Positive kernels for the spin-1 chain with XX couplings 2/(r² + 1)

Each site n ∈ ℤ has a spin Sₙ of length 1 (ħ = 1), and

H = Σₙ Σᵣ J(r) (SˣₙSˣₙ₊ᵣ + SʸₙSʸₙ₊ᵣ),

with J(r) = 2/(r² + 1) for every r ≥ 1. Bound the ground-state energy per site, e, with no cut-off on the range.

Bounds are rounded outwards (lower ones down, upper ones up), and each term of a lower bound is rounded down. Gaps and percentages come from the printed numbers.

For a block of ℓ adjacent spins with total spin T, let Q(ℓ) = (Tˣ)² + (Tʸ)² ≥ 0. Summed over positions, it holds each pair at distance r < ℓ with weight 2(ℓ − r), and each [(Sˣₙ)² + (Sʸₙ)²] with weight ℓ. Since J = 1, 2/5, 1/5, 2/17, 1/13, 2/37, … is convex, the numbers a(ℓ) = [J(ℓ − 1) − 2J(ℓ) + J(ℓ + 1)]/2 are positive: a(4) = 23/1105, a(5) = 73/8177, a(6) ≈ 0.00441, a(7) ≈ 0.00241, …. Per site, the sum of a(ℓ)Q(ℓ) over ℓ ≥ 4 is ½G(0) [(Sˣₙ)² + (Sʸₙ)²] + Σᵣ G(r) [SˣₙSˣₙ₊ᵣ + SʸₙSʸₙ₊ᵣ], where G equals J for r ≥ 3 and continues inwards along a straight line, G(2) = 24/85, G(1) = 31/85 and G(0) = 38/85. G is called a positive kernel because this operator is nonnegative.

Taking that operator out of H leaves J − G = 54/85 at r = 1 and 2/17 at r = 2, and the self-energy −(19/85) [(Sˣₙ)² + (Sʸₙ)²]. This is the sum of the translates of

K = (27/85) (Sˣ₁Sˣ₂ + Sʸ₁Sʸ₂ + Sˣ₂Sˣ₃ + Sʸ₂Sʸ₃) + (2/17) (Sˣ₁Sˣ₃ + Sʸ₁Sʸ₃) − (19/255) [(Sˣ₁)² + (Sʸ₁)² + (Sˣ₂)² + (Sʸ₂)² + (Sˣ₃)² + (Sʸ₃)²],

and so at least K's lowest level per site. The sectors of K begin at −1.00565 for total Sᶻ = 0 (7 states), −0.942 for ±1 (6), −0.692 for ±2 (3) and −19/85 ≈ −0.224 for ±3 (1). So e ≥ −1.0057.

A matrix-product state of bond dimension 24, with blocks of over 49 spins bounded piecewise by Cauchy–Schwarz, gives e ≤ −0.871. It has ⟨Q(4)⟩ = 1.24, ⟨Q(5)⟩ = 1.90, ⟨Q(6)⟩ = 1.60, ⟨Q(7)⟩ = 2.16 and ⟨Q(12)⟩ = 2.61. Its Σ a(ℓ)⟨Q(ℓ)⟩ over 4 ≤ ℓ ≤ 49 is 0.067, which is 50% of the gap from −0.871 down to −1.0057.

Using only blocks with ℓ ≥ 6 gives G(0), …, G(4) ≈ 0.1913, 0.1684, 0.1455, 0.1227, 0.09979, so J − G ≈ 0.8316, 0.2545, 0.0773, 0.0179. Sharing each remaining term unevenly among its copies on five spins gives

K = 0.21 (Sˣ₁Sˣ₂ + Sʸ₁Sʸ₂) + 0.21 (Sˣ₂Sˣ₃ + Sʸ₂Sʸ₃) + 0.2016 (Sˣ₃Sˣ₄ + Sʸ₃Sʸ₄) + 0.21 (Sˣ₄Sˣ₅ + Sʸ₄Sʸ₅) + 0.13 (Sˣ₁Sˣ₃ + Sʸ₁Sʸ₃) − 0.0055 (Sˣ₂Sˣ₄ + Sʸ₂Sʸ₄) + 0.13 (Sˣ₃Sˣ₅ + Sʸ₃Sʸ₅) + 0.04 (Sˣ₁Sˣ₄ + Sʸ₁Sʸ₄) + 0.0373 (Sˣ₂Sˣ₅ + Sʸ₂Sʸ₅) + 0.0179 (Sˣ₁Sˣ₅ + Sʸ₁Sʸ₅) + 0.04 [(Sˣ₁)² + (Sʸ₁)²] − 0.13 [(Sˣ₂)² + (Sʸ₂)²] + 0.0844 [(Sˣ₃)² + (Sʸ₃)²] − 0.13 [(Sˣ₄)² + (Sʸ₄)²] + 0.04 [(Sˣ₅)² + (Sʸ₅)²].

The lowest sectors of K begin at −0.91374 for total Sᶻ = 0, −0.911 for ±1, −0.867 for ±2 and −0.743 for ±3. So e ≥ −0.9138 − 0.0003 (rounding of the couplings) = −0.9141.

Below, couplings that fit in a cluster are bounded by minimizing over density matrices with equal left and right marginals. The longer ones are each set to their least value, about −1.414 J(r), or absorbed in a kernel that equals J at those distances. It is the straight line, or an optimized one that may hold any squares of weighted sums of 25 adjacent spins. A gap is the distance to −0.871 as a fraction of |e| ≈ 0.871.

spins | ΣJ beyond the cluster | bond by bond | gap | straight line | gap | optimized | gap | its time
3 | 0.75 | −1.999 | 130% | −0.979 | 12% | −0.945 | 8.5% | 0.1 s
4 | 0.55 | −1.797 | 106% | −0.954 | 9.5% | −0.935 | 7.3% | 0.2 s
5 | 0.44 | −1.514 | 74% | −0.913 | 4.8% | −0.901 | 3.4% | 0.7 s

Altogether −0.901 ≤ e ≤ −0.871. The lower bound comes from the table's optimized entry for five spins, by a separate certificate that is not printed. On five spins the optimized kernel leaves a gap of 0.030, 21 times smaller than the 0.643 from bounding far bonds one by one. The kernels there, and the uncertified means of SˣₙSˣₙ₊ᵣ + SʸₙSʸₙ₊ᵣ, are:

r | J | straight-line G | optimized G | mean with the optimized G | in the trial state
0 | – | 0.191 | 0.134 | – | –
1 | 1.0 | 0.168 | 0.115 | −1.129 | −1.092
2 | 0.40 | 0.146 | 0.098 | 0.875 | 0.766
3 | 0.20 | 0.123 | 0.089 | −0.858 | −0.638
4 | 0.12 | 0.100 | 0.084 | 0.963 | 0.547